A lower bound from overlapping impurity models for an 11-site piece of the triangular lattice in the Hubbard model

The sites, with one orbital each, lie on a triangular grid:

 1   2   3   4   5   6
   7   8   9  10  11

The 19 nearest-neighbour bonds are 1–2–3–4–5–6, 7–8–9–10–11, 1–7, 2–7, 2–8, 3–8, 3–9, 4–9, 4–10, 5–10, 5–11 and 6–11. The Hamiltonian is H = −t Σ hᵢⱼ + U Σ nᵢ↑nᵢ↓, where hᵢⱼ = Σσ (c†ᵢσ cⱼσ + h.c.) hops along a bond. Here t = 1 and U = 1, so energies are in units of t.

We bound E₀, the lowest energy of this finite lattice model with six electrons, by writing H as small impurity models plus free electrons.

Bounds are rounded outwards (lower ones down, upper ones up). Gaps and their percentages come from the printed numbers.

The one-electron levels are −3.693, −2.841, −1.635, −0.352, 0.158, 0.647, 0.747, 1.357, 1.546, 2 and 2.065, so six free electrons close a shell below a gap of 1.283. The best determinant found gives −15.507 and a Lanczos vector of spin 0 over 27,225 determinants gives E₀ ≤ −15.579. The difference, 0.072, serves as the correlation energy.

Let P be the spin-summed density matrix of free electrons at a temperature τ. For τ = 0.1, the best of seven tried for single sites, the chemical potential is −0.99 and the occupations, each rounded from its full value, are over 1.99 (×3) and under 0.01 (×8). In P, site i is tied to just one other orbital, its bath fᵢ ∝ Σ Pᵢⱼcⱼ over j ≠ i. Since n↑n↓ = 0.5(n − 1)² + 0.5(n − 1), we take from H, for each site, the two-orbital piece 0.5(nᵢ − 1)² − vΣσ(c†ᵢσfᵢσ + h.c.) + a(nᵢ − 1) + b(Σσ f†ᵢσfᵢσ − 1), with fᵢ normalized. What remains has no interaction, and the lowest energies of all the parts add up to a lower bound, although the fᵢ overlap. A piece's lowest energy is taken over all electron numbers. Below, fᵢ is row i of 100P, rounded and without its smallest entries, for the first of the equivalent sites; v, a and b are tuned; and the slack is the piece's mean in the symmetry-averaged trial state less its bound.

sites | fᵢ ∝ | v | a | b | energy ≥ | slack
1, 6 | 52c₇ + 48c₂ + 24c₈ − 21c₄ − 19c₉ + 18c₆ + 14c₁₁ − 11c₁₀ + 6c₅ | 0.38 | 0.99 | 0.21 | −0.7550 | 0.007
2, 5 | 59c₇ + 48c₁ + 45c₈ + 23c₃ − 8c₁₀ − 7c₄ + 6c₆ + 3c₉ + 3c₁₁ | 0.72 | 1.3 | 0.47 | −1.3753 | 0.004
3, 4 | 53c₉ + 42c₈ + 39c₄ + 23c₂ − 21c₆ − 18c₁₁ + 17c₁₀ + 9c₇ − 7c₅ | 0.45 | 1.01 | 0.27 | −0.8558 | 0.010
7, 11 | 59c₂ + 52c₁ + 35c₈ − 18c₄ + 14c₆ − 12c₉ − 11c₁₀ + 11c₁₁ + 9c₃ + 3c₅ | 0.54 | 1.07 | 0.34 | −1.0091 | 0.005
8, 10 | 45c₂ + 42c₃ + 35c₇ + 31c₉ + 24c₁ + 17c₄ − 11c₆ − 11c₁₁ − 8c₅ + 3c₁₀ | 0.72 | 0.23 | −0.94 | −1.5299 | 0.008
9 | 53c₃ + 53c₄ + 31c₈ + 31c₁₀ − 19c₁ − 19c₆ − 12c₇ − 12c₁₁ + 3c₂ + 3c₅ | 0.78 | 1.41 | 0.51 | −1.5153 | 0.007

The 11 pieces add up to at least −12.5655. H's one-body matrix less theirs has eigenvalues e = −2.557, −1.833, −1.830, −1.818, −1.816, −1.190, −0.949, −0.662, −0.248, 0.525 and 0.556, and the remainder is Σ e(n − 1) over those orbitals, plus (U/2)(6 − 11) = −2.5. With 6 electrons Σ e(n − 1) is at least −0.618, so E₀ ≥ −2.5 − 0.618 − 12.5655 = −15.6835. The 11 pieces' slacks add up to 0.075, which is 72% of the 0.1045 between this and the upper bound. The pieces take so much hopping that the gap at the Fermi level shrinks from 1.283 to 0.012 in the remainder.

With P unrounded, τ sets how far the baths reach. A piece can also be a bond with its baths (orthogonalized to it and each other), any one-body terms and tuned shares of U. Each bound is found and verified in about 0.2 s for sites and 1.8 s for bonds, and gaps are shares of the correlation energy.

τ | neighbours' share of Σ Pᵢⱼ², i ≠ j | E₀ ≥ from 11 sites | gap | E₀ ≥ from 19 bonds | gap
0.1 | 86% | −15.663 | 117% | −15.618 | 54%
0.2 | 88% | −15.668 | 124% | −15.624 | 63%
0.3 | 90% | −15.696 | 163% | −15.643 | 89%
0.5 | 94% | −15.813 | 325% | −15.656 | 107%
0.7 | 96% | −15.893 | 436% | −15.664 | 118%
1 | 97% | −15.977 | 553% | −15.681 | 142%
2 | 99% | −16.055 | 661% | −15.705 | 175%

Without baths, the bounds and gaps are −16.337 (1053%) for sites, −16.220 (890%) for bonds, −15.899 (444%) for triples and −15.788 (290%) for connected sets of four. At best, −15.618 ≤ E₀ ≤ −15.579. At other U, the best of those temperatures give:

U | best determinant | E₀ ≤ | τ | E₀ ≥ from sites | gap | τ | E₀ ≥ from bonds | gap
0.5 | −15.9215 | −15.9401 | 0.1 | −15.9622 | 119% | 0.1 | −15.9502 | 54%
2 | −14.680 | −14.954 | 0.2 | −15.240 | 104% | 0.1 | −15.087 | 49%
4 | −13.031 | −14.005 | 0.3 | −14.793 | 81% | 0.2 | −14.410 | 42%
8 | −10.316 | −12.859 | 0.5 | −14.411 | 61% | 1 | −13.694 | 33%